Building a superpotential for a three-quarter-power potential for strangeonium, one function at a time

In the continuum in three dimensions, H = −2∇² + V(r), in GeV and GeV⁻¹, for two quarks of mass 0.5, with V(r) = −0.6/r^(3/4) + 0.3r^(3/4). Bound the lowest level E with ℓ = 0 and with ℓ = 1 by factorizing H. Errors are relative to the kinetic energy.

Bounds are rounded outwards (lower ones down, upper ones up). Errors come from the printed numbers, unless stated otherwise.

For ℓ = 0 and any φ(r), let A = d/dr − 1/r + φ. On reduced radial functions H = 2A†A + L, where L = V + 2(φ′ + 2φ/r − φ²), so E ≥ inf L (Barta), as A†A ≥ 0. If the solution of Au = 0 has a finite norm and energy, it gives the upper bound ⟨L⟩. Maximizing inf L is a convex problem. Of 30 candidate terms, each step adds the one that does best and can be rounded and proved in interval arithmetic, with near ties going to the shorter formula. A few of the others, picked by rank, are compared with it, using unrounded and uncertified optima. The tables give each step's bounds, L at a few radii, and the time to round and prove the lower bound. Errors are measured from the middle of the node count's interval.

1. Alone, r^(1/4) leaves an error of 21%. Using a constant instead would make it 2.0 times as large, and using 1/(10 + r) instead would make it 2.8 times as large. With φ = 0.32r^(1/4), L = 0.84/r^(3/4) − 0.2048√r + 0.3r^(3/4) ≥ 0.694, tightest at r ≈ 2.7. Here u = r exp(−0.256r^(5/4)).
2. Adding r/(100 + r²) removes 92% of the error. That gain would be 98% as large with r/√(100 + r²), 3.6% with 1/(5 + r) and under 1% with 1/r. With φ = 0.176r^(1/4) + 6.8r/(100 + r²), L = 0.192/r^(3/4) − 0.061952√r + 0.3r^(3/4) + 40.8/(100 + r²) − 4.7872r^(5/4)/(100 + r²) − 119.68r²/(100 + r²)² ≥ 0.7679, tightest at r ≈ 1.5 and 4.3. Here u = r (100 + r²)^(−3.4) exp(−0.1408r^(5/4)).
3. Adding r e^(−0.25r²) removes 48% of the error. That gain would be 56% as large with r/(4 + r²), 3.1% with 1/(1 + r) and under 1% with 1/r. With φ = 0.15r^(1/4) + 7.866r/(100 + r²) + 0.0114r e^(−0.25r²), φ′ = 0.0375/r^(3/4) − 7.866(10 + r)(r − 10)/(100 + r²)² + 0.0057(2 − r²)e^(−0.25r²) and L ≥ 0.7711, tightest at r ≈ 0.88, 2.0 and 4.9.

A validated node count gives 0.774596 < E < 0.774597, with a kinetic energy near 0.376.
step | lower | error | upper | error | L(0.5) | L(1.7) | L(3) | L(4.8) | L(8) | time
1 | 0.694 | 21% | 0.7820 | 2.0% | 1.446 | 0.744 | 0.698 | 0.783 | 1.024 | 7 ms
2 | 0.7679 | 1.8% | 0.77494 | 0.091% | 0.8414 | 0.7684 | 0.7710 | 0.7694 | 0.8634 | 40 ms
3 | 0.7711 | 0.93% | 0.77483 | 0.062% | 0.7778 | 0.7713 | 0.7737 | 0.7713 | 0.8468 | 50 ms

Refitting without one term multiplies the final unrounded error by ∞ (r^(1/4)), 10 (r/(100 + r²)) and 1.9 (r e^(−0.25r²)). At step 3 the dual optimum (uncertified), the lowest-energy distribution that these terms can't rule out, puts probabilities 0.050, 0.532 and 0.418 at r ≈ 0.741, 2.05 and 4.95. Its ⟨r⟩ ≈ 3.20 and ⟨V⟩ ≈ 0.402 compare with the true 3.19 and 0.399.

For ℓ = 1, L = V + 2(φ′ + 4φ/r − φ²).

1. Alone, r^(1/4) leaves an error of 16%. Using a constant instead would make it 1.8 times as large, and using 1/(20 + r) instead would make it 2.3 times as large. With φ = 0.3r^(1/4), L = 1.95/r^(3/4) − 0.18√r + 0.3r^(3/4) ≥ 1.175, tightest at r ≈ 4.3. Here u = r² exp(−0.24r^(5/4)).
2. Adding r e^(−0.05r) removes 97% of the error. That gain would be 98% as large with r/(400 + r²). With φ = 0.106r^(1/4) + 0.0797r e^(−0.05r), L = 0.301/r^(3/4) − 0.022472√r + 0.3r^(3/4) + 0.797e^(−0.05r) − 0.00797r e^(−0.05r) − 0.0337928r^(5/4) e^(−0.05r) − 0.01270418r²e^(−0.1r) ≥ 1.2424, tightest at r ≈ 2.6 and 6.0. Here u = r² exp(−0.0848r^(5/4) + 31.88e^(−0.05r) + 1.594r e^(−0.05r)).
3. Adding r e^(−0.5r) removes 35% of the error. That gain would be 58% as large with r/(4 + r²). With φ = 0.073r^(1/4) + 0.0896r e^(−0.05r) + 0.0257r e^(−0.5r), φ′ = 0.01825/r^(3/4) + 0.00448(20 − r)e^(−0.05r) + 0.01285(2 − r)e^(−0.5r) and L ≥ 1.2432, tightest at r ≈ 2.3 and 5.9.

A validated node count gives 1.2446824 < E < 1.2446825, with a kinetic energy near 0.447.
step | lower | error | upper | error | L(1) | L(3.2) | L(4.9) | L(6.9) | L(10) | time
1 | 1.175 | 16% | 1.256 | 2.5% | 2.070 | 1.211 | 1.182 | 1.262 | 1.465 | 7 ms
2 | 1.2424 | 0.51% | 1.244745 | 0.014% | 1.2854 | 1.2431 | 1.2432 | 1.2434 | 1.2727 | 20 ms
3 | 1.2432 | 0.33% | 1.244730 | 0.011% | 1.2441 | 1.2436 | 1.2435 | 1.2441 | 1.2685 | 50 ms

These factorizations alone put the excitation energy between 0.4683 and 0.4737.